Spin-polarized electrons in the n = 0 Landau level at ν = 1/5 with Rytova–Keldysh repulsion: bounds in the thermodynamic limit

Spin-polarized electrons are restricted to the n = 0 Landau level of the infinite plane, at filling ν = 1/5. In units of the magnetic length ℓ and e²/ℓ, the potential's Fourier transform is 2πf(q)/q with f = 1/(1 + 5 q), the level's form factor is F(q) exp(−q²/4) with F = 1, and a uniform background cancels the q = 0 term. Bound e, the least energy per particle of a translation-invariant state.

Bounds are rounded outwards (lower ones down, upper ones up). Gaps come from the printed numbers.

A full level has the exchange energy −X, with X = ½∫ f F² exp(−q²/2) dq ≈ 0.187189 (rounded up), and uniform Hartree–Fock has e₀ = −νX ≈ −0.03744. Fourier components b_G of the local filling add Σ b_G² U(G)/(2ν), where U is the direct minus the exchange potential. These periodic states (the crystals are triangular), averaged over translations, bound e from above. Each shows its first shells with |b_G| > 0.002, with U at the unrounded G, and r collects the other shells and the rounding.
Stripes of wave number 1.1, G ≈ 1.10, 2.20, 3.30: e₀ + (5/2)·[2·0.187²·(−0.255) + 2·0.151²·(−0.254) + 2·0.101²·(−0.202) + r] ≤ −0.125, with r ≈ −0.0018.
Electron crystal, G ≈ 1.20, 2.09, 2.41: e₀ + (5/2)·[6·0.139²·(−0.267) + 6·0.067²·(−0.259) + 6·0.047²·(−0.243) + r] ≤ −0.14248, with r ≈ −0.00087.
Two-electron bubbles, G ≈ 0.85, 1.48, 1.70: e₀ + (5/2)·[6·0.137²·(−0.192) + 6·0.053²·(−0.278) + 6·0.027²·(−0.275) + r] ≤ −0.120, with r ≈ −0.00553.
Three-electron bubbles, G ≈ 0.70, 1.20, 1.39: e₀ + (5/2)·[6·0.136²·(−0.104) + 6·0.050²·(−0.267) + 6·0.023²·(−0.277) + r] ≤ −0.095, with r ≈ −0.0067.

The pair projector on relative angular momentum m has the Fourier transform 4π L_m(q²) exp(−q²/2), with Laguerre's L_m. A positive-definite interaction costs at least its Hartree energy less its self-energy, which for that projector is ν − (−1)^m per particle. Pairs with even m don't occur, so their energies can be changed freely, and the others can be lowered. So add any pair energies w_m with w_m ≤ 0 for odd m and P(q) = f F² + 2q Σ w_m L_m(q²) ≥ 0 for q ≥ 0. Then e ≥ −X − (4/5) Σ_even w_m + (6/5) Σ_odd w_m.
With w₀, …, w₂ = −0.0556, −0.0134, 0, Σ w_m L_m(x) = −0.069 + 0.0134 x, at x = q². An exact root count shows P ≥ 0, with a local minimum of 2.7×10⁻⁵ at q ≈ 1.58. So e ≥ −0.187189 + (−4/5)·(−0.0556) + (6/5)·(−0.0134) ≥ −0.15879.
With w₀, …, w₄ = −0.0791, −0.0261, −0.0087, −0.0027, 0, Σ w_m L_m(x) = −0.1166 + 0.0516 x − 0.0168 x²/2! + 0.0027 x³/3!, at x = q². An exact root count shows P ≥ 0, with local minima of 6.4×10⁻⁵ at q ≈ 1.33 and 0.00093 at q ≈ 2.74. So e ≥ −0.187189 + (−4/5)·(−0.0878) + (6/5)·(−0.0288) ≥ −0.15151.

The table gives nearly the best such bound, with w_m to six places, as more m are used, so its rows are separate certificates that can beat the more coarsely rounded working above. It also describes the dual optimum (uncertified): the rings where P = 0, which carry all its structure factor, and its pairs per particle in each channel, which would be 2/5 without correlations.
m ≤ | e ≥ | gap | first rings, q | pairs, m = 1, 3, … | time
0 | −0.18719 | 43% | – | – | 90 ms
2 | −0.15879 | 16% | 1.58 | 0 | 0.1 s
4 | −0.15148 | 8.6% | 1.32, 2.75 | 0, 0 | 0.2 s
6 | −0.14941 | 6.6% | 1.24, 2.38, 3.71 | 0, 0, 0 | 0.3 s
8 | −0.14903 | 6.2% | 1.22, 2.27, 3.38 | 0, 0, 0, 6×10⁻⁵ | 0.3 s
12 | −0.14902 | 6.2% | 1.22, 2.26, 3.37 | 0, 0, 0, 0.05 | 0.3 s
20 | −0.14893 | 6.1% | 1.21, 2.17, 2.67 | 0, 0, 0, 0.42 | 0.7 s
32 | −0.14890 | 6.1% | 1.20, 2.05, 2.41 | 0, 0, 0, 0.48 | 1 s
So −0.14890 ≤ e ≤ −0.14248, with the lower bound from the row m ≤ 32, whose own certificate isn't printed. Gaps are shares of e₀ − (−0.14248) = 0.10504, and include the trial state's error.

Other fillings, with m ≤ 20:
ν | e ≥ | e ≤ | best state tried
1/6 | −0.14298 | −0.13778 | electron crystal
1/4 | −0.15600 | −0.14765 | electron crystal
1/3 | −0.16461 | −0.15319 | electron crystal
2/5 | −0.16952 | −0.15617 | electron crystal
1/2 | −0.17502 | −0.15973 | electron crystal